Random isotopes in a harmonic maple-leaf lattice: the zero-point energy

Atoms of mass 1 on the infinite maple-leaf lattice (the 3.3.3.3.6 tiling, whose bonds form disjoint hexagons, disjoint triangles and dimers) have one displacement x each. A site has 2 hexagon bonds, 2 triangle bonds and 1 dimer bond. A bond costs ½K(x_i − x_j)², with K = 1 (hexagon), 3 (triangle) and 1 (dimer). Independently, with probability 1/2, each atom has its mass multiplied by 2.
Bound the quantum ground-state energy per atom, e, with ħ = 1.

Bounds and ranges, including those in percent, are rounded outwards (lower ends down, upper ends up). Gaps and other percentages come from the printed bounds.

Let ξ = 1 or 1/2 be the factor on an atom's inverse mass, so that ξ_k = ⟨ξᵏ⟩ = 3/4, 5/8, 9/16, 17/32, 33/64. With D the force-constant matrix in mass-weighted coordinates, e = ½ tr √D per atom. This is 1.419724 to 1.419765 if every ξ = 1, and 1.003896 to 1.003926 if every ξ = 1/2. It is jointly concave in the ξ's and, as a trace norm, jointly convex in their square roots. By Jensen's inequality, the uniform crystal with ξ = 3/4 gives e ≤ 1.22956, and that with ξ = 0.7285 ≤ ⟨√ξ⟩² gives e ≥ 1.21176. The latter is also the energy of two pure domains, up to rounding, and in that form e ≥ 1/2 × 1.419724 + 1/2 × 1.003896 ≥ 1.21181.

At most μ₀ = 1 mode per atom can have ω > 0. The moments μ_k = tr Dᵏ per atom are sums over closed walks on the atoms. Staying has the weight 9/m, and stepping along a bond −K/m. Using one atom j times brings a factor ξ_j:
μ₁ = 9ξ₁ = 27/4
μ₂ = 81ξ₂ + 21ξ₁² = 999/16
μ₃ = 729ξ₃ + 567ξ₁ξ₂ − 72ξ₁³ = 20655/32
μ₄ = 6561ξ₄ + 6804ξ₁ξ₃ + 3567ξ₂² − 2040ξ₁²ξ₂ + 108ξ₁⁴ = 113061/16
μ₅ = 59049ξ₅ + 76545ξ₁ξ₄ + 83970ξ₂ξ₃ − 16740ξ₁²ξ₃ − 19500ξ₁ξ₂² + 2820ξ₁³ξ₂ − 300ξ₁⁵ = 20513043/256

Now 2e sums ω over the modes, and μ_k sums ω²ᵏ. By Hölder's inequality, e ≤ ½√(μ₀μ₁) ≤ 1.2991 and e ≥ ½√(μ₁³/μ₂) ≥ 1.1096. Polynomials that are nonnegative for ω ≥ 0 and have no odd power beyond ω, summed over the modes, do better:
(ω − 1.5)²(ω − 3.5)²(ω² + 10ω + 30.25) = ω⁶ − 34.25ω⁴ + 576.4375ω² − 1312.5ω + 833.765625 ≥ 0, so 2625e ≤ 833.765625μ₀ + 576.4375μ₁ − 34.25μ₂ + μ₃, or e ≤ 1.2312.
ω(ω − 3)⁴(ω³ + 12ω² + 52.2ω + 86.4) = ω⁸ − 37.8ω⁶ + 567ω⁴ − 5103ω² + 6998.4ω ≥ 0, so 13996.8e ≥ 5103μ₁ − 567μ₂ + 37.8μ₃ − μ₄, or e ≥ 1.1699.

Such polynomials with n double roots need the moments up to μ_2n, and the best roots are Gauss nodes. The moments are exact, from an expansion in the fluctuations of ξ with the listed number of terms.
n | μ_2n/μ_(2n−1) | terms | e ≥ | e ≤ | gap/upper bound | seconds from n − 1 to n
2 | 10.9 | 424 | 1.180 | 1.229 | 4.0% | 0.003
3 | 11.6 | 2625 | 1.1993 | 1.2180 | 1.5% | 0.008
4 | 11.9 | 14753 | 1.2063 | 1.2155 | 0.76% | 0.03
5 | 12.2 | 79543 | 1.2091 | 1.2144 | 0.44% | 0.2
6 | 12.3 | 420174 | 1.2109 | 1.2140 | 0.26% | 1
7 | 12.4 | 2186594 | 1.21150 | 1.21365 | 0.18% | 5
The moments haven't caught up with the lower bound from uniform crystals, and 1.21181 ≤ e ≤ 1.21365.

The random mixture lies at most 0.16% above two pure domains. At other probabilities, with n = 6 or the domains for the lower bound:
probability | μ₁ | μ₂ | e ≥ | e ≤ | excess over domains
0.1 | 8.55 | 93.8775 | 1.37814 (domains) | 1.37927 | at most 0.082%
0.25 | 7.875 | 81.890625 | 1.31576 (domains) | 1.31748 | at most 0.14%
0.75 | 5.625 | 43.640625 | 1.10785 (domains) | 1.10963 | at most 0.17%
0.9 | 4.95 | 32.6775 | 1.04547 (domains) | 1.04672 | at most 0.12%